H₄³⁺ as a rhombus: a lower bound from the local energy of a combination of Slater functions

An electron moves around these fixed nuclei, with positions (x, y, z) in bohr:
  1: charge 1 at (3.48, 0, 0)
  2: charge 1 at (−3.48, 0, 0)
  3: charge 1 at (0, 2, 0)
  4: charge 1 at (0, −2, 0)
E is the ground-state energy. In atomic units, without the constant repulsion between the nuclei, H = −∇²/2 + V, where V is the sum over the nuclei of −(charge)/(distance from the nucleus). Write Δ for ∇².
A variational calculation with many Gaussians gives E ≈ −1.3402 (computed). The task is to prove a lower bound without a basis set.

Terms that are alike share a coefficient, and are written as sums:
  Σ is over all the nuclei
  Σ_A is over nuclei 1 and 2
  Σ_B is over nuclei 3 and 4
  Σ_K is over the pairs (1, 3), (1, 4), (2, 3) and (2, 4), 4.0 apart
  Σ_L is over the pair (3, 4), 4.0 apart
  Σ_T is over the triples (1, 3, 4) and (2, 3, 4)
Inside a sum, a, b and d are the electron's distances from the first, second and third nucleus. So |∇a| = 1 and Δa = 2/a, and c = ∇a·∇b is the cosine of the angle between the directions to the two nuclei. Also r² = x² + y² + z².

For a positive function P, which may have cusps but no kink across a surface, the local energy of φ = P is
  W = Hφ/φ = V − ΔP/(2P).
For any state ψ, integration by parts gives ⟨ψ|H − W|ψ⟩ = ∫|∇ψ − ψ∇φ/φ|²/2 ≥ 0, so E ≥ inf W (Barta's inequality). If P is a linear combination of fixed functions, W ≥ a given bound is one linear constraint on the coefficients for each point, so the best bound comes from linear programs, and needs no integrals. Only a few constraints are active. Adding a multiple of f to P changes W at the rate ((V − W)f − Δf/2)/P. The sum of these rates, weighted by the active constraints' Lagrange multipliers, is the rate at which the best bound starts to change, so it gives the coefficient's sign. The exception is an f that outgrows P far away, as a negative coefficient would then make P negative. Limits are for ε → 0⁺. Where W diverges, the constraint is that its leading coefficient is not negative, and the rates are those of that coefficient. The rates use the printed coefficients. Multipliers and optimized values are only computed. The multipliers add up to 1, apart from those where W diverges, and negligible ones are left out. “Proved” means that P > 0 and W ≥ the bound were verified for all configurations by interval arithmetic on boxes, with 1/r as a coordinate far away, and with each pole bounded through its coefficient. Proved bounds are rounded down, and the gaps and their percentages come from the bounds and E as printed.

Far away, W tends to −k²/2 if P falls off as exp(−kr), so the bound can only approach E if k ≤ √(−2E) ≈ 1.64. Start with equal orbitals on all the nuclei, P = Σ(exp(−1.5a)). At a nucleus, W has a pole with coefficient 1.5/P minus the charge. For one nucleus of each kind:
  nucleus 1: P ≈ 1.005, coefficient 0.493
  nucleus 3: P ≈ 1.007, coefficient 0.490
No pole is negative, and E ≥ −2 is proved, which leaves a gap of 0.66 to the computed E. W is lowest at (1, 0, 0), 2.2 from nuclei 3 and 4, which is constraint (1).

Each new term comes from a scan of simple ones, with exponents and constants sized from the variational calculation. Every candidate in turn is added, with all the coefficients roughly optimized, and is set aside if that fails or makes them very large. One of the rest is picked by how close its bound comes to the computed E, with a penalty for a long formula. The other candidates shown are sampled afterwards, favouring those that gain, but leaving out any that beat it or nearly tie. Pairs of the candidates shown are tried too, though some may be skipped. A pair is kept only if it looks clearly better than those tried that include the term picked and have no tiny coefficient. The search also tries dropping a term that it added earlier. These tries are reported only when they are adopted.

Round 1. About 80 candidates are tried for a term βf, including these:
  f = Σ_L((a + b)² exp(−0.75a − 0.75b)), Δf = Σ_L((4(a + b)/a − 1.5(a + b)²/a + 4(a + b)/b − 1.5(a + b)²/b + 4(1 + c) − 6(1 + c)(a + b) + 1.125(1 + c)(a + b)²) exp(−0.75a − 0.75b)). It outgrows P far away, so β ≥ 0.
  f = y² exp(−1.5√(5 + r²))/(5 + r²), Δf = (2/(5 + r²) − 10.5y²/((5 + r²)√(5 + r²)) − 14y²/(5 + r²)² + 2.25r²y²/(5 + r²)² + 7.5r²y²/((5 + r²)²√(5 + r²)) + 8r²y²/(5 + r²)³) exp(−1.5√(5 + r²)).
  f = y² exp(−1.5√(2 + r²))/(2 + r²), Δf = (2/(2 + r²) − 10.5y²/((2 + r²)√(2 + r²)) − 14y²/(2 + r²)² + 2.25r²y²/(2 + r²)² + 7.5r²y²/((2 + r²)²√(2 + r²)) + 8r²y²/(2 + r²)³) exp(−1.5√(2 + r²)).
  f = Σ_T((a + b + d) exp(−0.5a − 0.5b − 0.5d)). It outgrows P far away, so β ≥ 0.
  f = Σ_L(exp(−a − b)), Δf = Σ_L((−2/a − 2/b + 2 + 2c) exp(−a − b)).
With all the coefficients optimized again:
  f | rate at (1) | best β | bound
  Σ_L((a + b)² exp(−0.75a − 0.75b)) | 5.5 | 0.45 | −1.58
  y² exp(−1.5√(5 + r²))/(5 + r²) | −0.044 | −2.6 | −1.93
  y² exp(−1.5√(2 + r²))/(2 + r²) | −0.26 | −0.34 | −1.94
  Σ_T((a + b + d) exp(−0.5a − 0.5b − 0.5d)) | 2.8 | 1.1 | −1.46
  Σ_L(exp(−a − b)) | 0.12 | 9.9 | −1.83
Keep Σ_T((a + b + d) exp(−0.5a − 0.5b − 0.5d)), so that P = Σ(exp(−1.5a)) + β Σ_T((a + b + d) exp(−0.5a − 0.5b − 0.5d)).
With β = 1, E ≥ −1.461 is proved, which leaves a gap of 0.12.
At the optimum, the active constraint is:
  (1) (0.04, 1.16, 0.01), 0.84 from nucleus 3: multiplier 1

Round 2. About 70 candidates are tried for a term γf, including these:
  f = x² exp(−1.5√(5 + r²))/(5 + r²), Δf = (2/(5 + r²) − 10.5x²/((5 + r²)√(5 + r²)) − 14x²/(5 + r²)² + 2.25r²x²/(5 + r²)² + 7.5r²x²/((5 + r²)²√(5 + r²)) + 8r²x²/(5 + r²)³) exp(−1.5√(5 + r²)).
  f = Σ_K(ab exp(−a − b)), Δf = Σ_K((2a/b + 2b/a − 4a − 4b + 2c + 2ab − 2ac − 2bc + 2abc) exp(−a − b)).
  f = Σ_B(a² exp(−1.5a)), Δf = Σ_B((6 − 9a + 2.25a²) exp(−1.5a)). It outgrows P far away, so γ ≥ 0.
  f = y² exp(−1.5√(5 + r²))/(5 + r²).
  f = Σ_K((a − b)² exp(−0.75a − 0.75b)), Δf = Σ_K((4(a − b)/a − 1.5(a − b)²/a − 4(a − b)/b − 1.5(a − b)²/b + 4(1 − c) + 1.125(1 + c)(a − b)²) exp(−0.75a − 0.75b)).
  f = Σ_K((b² − a²) exp(−2b)), Δf = Σ_K((4a²/b − 12b − 4a² + 8ac + 4b²) exp(−2b)).
With all the coefficients optimized again:
  f | rate at (1) | best γ | bound
  x² exp(−1.5√(5 + r²))/(5 + r²) | −0.0057 | −7.3 | −1.449
  Σ_K(ab exp(−a − b)) | −0.051 | −0.26 | −1.450
  Σ_B(a² exp(−1.5a)) | −0.27 | no gain (meaning under about 1% of what is left to gain)
  y² exp(−1.5√(5 + r²))/(5 + r²) | 0.0089 | 6.9 | −1.427
  Σ_K((a − b)² exp(−0.75a − 0.75b)) | 0.35 | 0.31 | −1.427
  Σ_K((b² − a²) exp(−2b)) | 6.4 | 0.0080 | −1.417
Keep Σ_K((b² − a²) exp(−2b)), so that P = Σ(exp(−1.5a)) + β Σ_T((a + b + d) exp(−0.5a − 0.5b − 0.5d)) + γ Σ_K((b² − a²) exp(−2b)).
With γ = 0.008 and β = 0.96, E ≥ −1.418 is proved, which leaves a gap of 0.078.
At the optimum, the active constraints are:
  (1) (2.34, 0, 0), 1.1 from nucleus 1: multiplier 0.44
  (2) (0.96, 2.17, 0), 0.97 from nucleus 3: multiplier 0.41
  (3) (0, 2.8, 0), 0.80 from nucleus 3: multiplier 0.15

Round 3. So far k = 1.5. Try other values in P = Σ(exp(−ka)) + β Σ_T((a + b + d) exp(−ka/3 − kb/3 − kd/3)) + γ Σ_K((b² − a²) exp(−2b)), with k/3 rounded up to two digits, optimizing the coefficients for each:
  k = 1.1: −1.535
  k = 1.3: −1.464
  k = 1.4: −1.430
  k = 1.5: −1.417
  k = 1.6: −1.481
So k stays at 1.5.

Round 4. About 70 candidates are tried for a term δf, including these:
  f = Σ_A(exp(−2a)), Δf = Σ_A((4 − 4/a) exp(−2a)).
  f = Σ_L(exp(−0.75a − 0.75b)/(a + b)), Δf = Σ_L((−1.5/(a(a + b)) − 1.5/(b(a + b)) + 1.125(1 + c)/(a + b) − 2/(a(a + b)²) − 2/(b(a + b)²) + 3(1 + c)/(a + b)² + 4(1 + c)/(a + b)³) exp(−0.75a − 0.75b)).
  f = Σ_B(a exp(−2a)), Δf = Σ_B((2/a − 8 + 4a) exp(−2a)).
  f = Σ_A(exp(−1.5a)/(5 + a)), Δf = Σ_A((−3/(a(5 + a)) + 2.25/(5 + a) − 2/(a(5 + a)²) + 3/(5 + a)² + 2/(5 + a)³) exp(−1.5a)).
  f = Σ_B(a exp(−4a)), Δf = Σ_B((2/a − 16 + 16a) exp(−4a)).
  f = Σ_A(exp(−1.5a)/(2 + a)), Δf = Σ_A((−3/(a(2 + a)) + 2.25/(2 + a) − 2/(a(2 + a)²) + 3/(2 + a)² + 2/(2 + a)³) exp(−1.5a)).
With all the coefficients optimized again:
  f | rates at (1), (2), (3) | weighted sum | best δ | bound
  Σ_A(exp(−2a)) | −0.13, −0.0063, −0.0015 | −0.060 | −0.43 | −1.404
  Σ_L(exp(−0.75a − 0.75b)/(a + b)) | −0.0027, −0.0043, −0.0067 | −0.0040 | −0.58 | −1.415
  Σ_B(a exp(−2a)) | −0.034, 0.26, 0.41 | 0.15 | 0.086 | −1.410
  Σ_A(exp(−1.5a)/(5 + a)) | −0.016, −0.0028, −0.0010 | −0.0083 | −3.1 | −1.394
  Σ_B(a exp(−4a)) | −0.00039, −0.063, −0.0046 | −0.027 | −0.097 | −1.416
  Σ_A(exp(−1.5a)/(2 + a)) | −0.055, −0.0047, −0.0016 | −0.026 | −0.85 | −1.402
Keep Σ_A(exp(−1.5a)/(5 + a)), so that P = Σ(exp(−1.5a)) + β Σ_T((a + b + d) exp(−0.5a − 0.5b − 0.5d)) + γ Σ_K((b² − a²) exp(−2b)) + δ Σ_A(exp(−1.5a)/(5 + a)).
With δ = −3, γ = 0.011 and β = 0.64, E ≥ −1.395 is proved, which leaves a gap of 0.055.
At the optimum, the active constraints are:
  (1) (1.3, 1.6, 0), 1.4 from nucleus 3: multiplier 0.71
  (2) (0, 2.7, 0), 0.70 from nucleus 3: multiplier 0.29
  (3) (3.48 + ε, 0, 0), on nucleus 1: the coefficient of 1/ε in W, multiplier 0.021

Round 5. About 70 candidates are tried for a term ηf, including these:
  f = Σ_B(a exp(−1.5a)), Δf = Σ_B((2/a − 6 + 2.25a) exp(−1.5a)).
  f = Σ_A(exp(−1.5a)), Δf = Σ_A((2.25 − 3/a) exp(−1.5a)).
  f = Σ_B(exp(−1.5a)), Δf = Σ_B((2.25 − 3/a) exp(−1.5a)).
  f = z² exp(−1.5√(5 + r²))/(5 + r²), Δf = (2/(5 + r²) − 10.5z²/((5 + r²)√(5 + r²)) − 14z²/(5 + r²)² + 2.25r²z²/(5 + r²)² + 7.5r²z²/((5 + r²)²√(5 + r²)) + 8r²z²/(5 + r²)³) exp(−1.5√(5 + r²)).
  f = Σ_K((b² − a²) exp(−4b)), Δf = Σ_K((8a²/b − 24b − 16a² + 16ac + 16b²) exp(−4b)).
  f = Σ_B(exp(−2a)), Δf = Σ_B((4 − 4/a) exp(−2a)).
  f = r² exp(−1.5√(2 + r²)), Δf = (6 + 2.25r⁴/(2 + r²) + 1.5r⁴/((2 + r²)√(2 + r²)) − 10.5r²/√(2 + r²)) exp(−1.5√(2 + r²)). It outgrows P far away, so η ≥ 0.
With all the coefficients optimized again:
  f | rates at (1), (2), (3) | weighted sum | best η | bound
  Σ_B(a exp(−1.5a)) | 0.22, 0.28, −0.040 | 0.24 | 0.065 | −1.386
  Σ_A(exp(−1.5a)) | −0.051, −0.012, 0.95 | −0.020 | −0.20 | −1.390
  Σ_B(exp(−1.5a)) | −0.11, 0.32, −0.0099 | 0.014 | 0.25 | −1.390
  z² exp(−1.5√(5 + r²))/(5 + r²) | −0.0043, −0.0012, 0 | −0.0034 | −1.4 | −1.389
  Σ_K((b² − a²) exp(−4b)) | 2.7, 14, 0.0000070 | 6.0 | 0.00028 | −1.392
  Σ_B(exp(−2a)) | −0.18, 0.11, −0.0013 | −0.096 | −0.082 | −1.389
  r² exp(−1.5√(2 + r²)) | 0.098, −0.10, −0.088 | 0.039 | no gain
Keep Σ_B(a exp(−1.5a)), so that P = Σ(exp(−1.5a)) + β Σ_T((a + b + d) exp(−0.5a − 0.5b − 0.5d)) + γ Σ_K((b² − a²) exp(−2b)) + δ Σ_A(exp(−1.5a)/(5 + a)) + η Σ_B(a exp(−1.5a)).
With η = 0.06, δ = −3, γ = 0.009 and β = 0.74, E ≥ −1.388 is proved, which leaves a gap of 0.048.

Round 6. About 70 candidates are tried for a term ζf, including these:
  f = Σ_K(ab exp(−a − b)).
  f = Σ_B(exp(−1.5a)).
  f = z² exp(−2√(2 + r²)), Δf = (2 + 4r²z²/(2 + r²) + 2r²z²/((2 + r²)√(2 + r²)) − 14z²/√(2 + r²)) exp(−2√(2 + r²)).
  f = z² exp(−2√(5 + r²)), Δf = (2 + 4r²z²/(5 + r²) + 2r²z²/((5 + r²)√(5 + r²)) − 14z²/√(5 + r²)) exp(−2√(5 + r²)).
  f = Σ_K(ab exp(−2a − 2b)), Δf = Σ_K((2a/b + 2b/a − 8a − 8b + 2c + 8ab − 4ac − 4bc + 8abc) exp(−2a − 2b)).
  f = z² exp(−1.5√(5 + r²))/(5 + r²).
  f = Σ_A(exp(−1.5a)).
With all the coefficients optimized again:
  f | best ζ | bound
  Σ_K(ab exp(−a − b)) | −0.17 | −1.385
  Σ_B(exp(−1.5a)) | no gain
  z² exp(−2√(2 + r²)) | −0.22 | −1.381
  z² exp(−2√(5 + r²)) | −1.1 | −1.379
  Σ_K(ab exp(−2a − 2b)) | no gain
  z² exp(−1.5√(5 + r²))/(5 + r²) | −1.8 | −1.380
  Σ_A(exp(−1.5a)) | no gain
Keep z² exp(−2√(5 + r²)), so that P = Σ(exp(−1.5a)) + β Σ_T((a + b + d) exp(−0.5a − 0.5b − 0.5d)) + γ Σ_K((b² − a²) exp(−2b)) + δ Σ_A(exp(−1.5a)/(5 + a)) + η Σ_B(a exp(−1.5a)) + ζz² exp(−2√(5 + r²)).
With ζ = −1, η = 0.04, δ = −3, γ = 0.0096 and β = 0.72, E ≥ −1.381 is proved, which leaves a gap of 0.041.

In all, P = Σ(exp(−1.5a)) + 0.72 Σ_T((a + b + d) exp(−0.5a − 0.5b − 0.5d)) + 0.0096 Σ_K((b² − a²) exp(−2b)) − 3 Σ_A(exp(−1.5a)/(5 + a)) + 0.04 Σ_B(a exp(−1.5a)) − z² exp(−2√(5 + r²))
gives E ≥ −1.381. The gap is 3.0% of the binding energy, −E.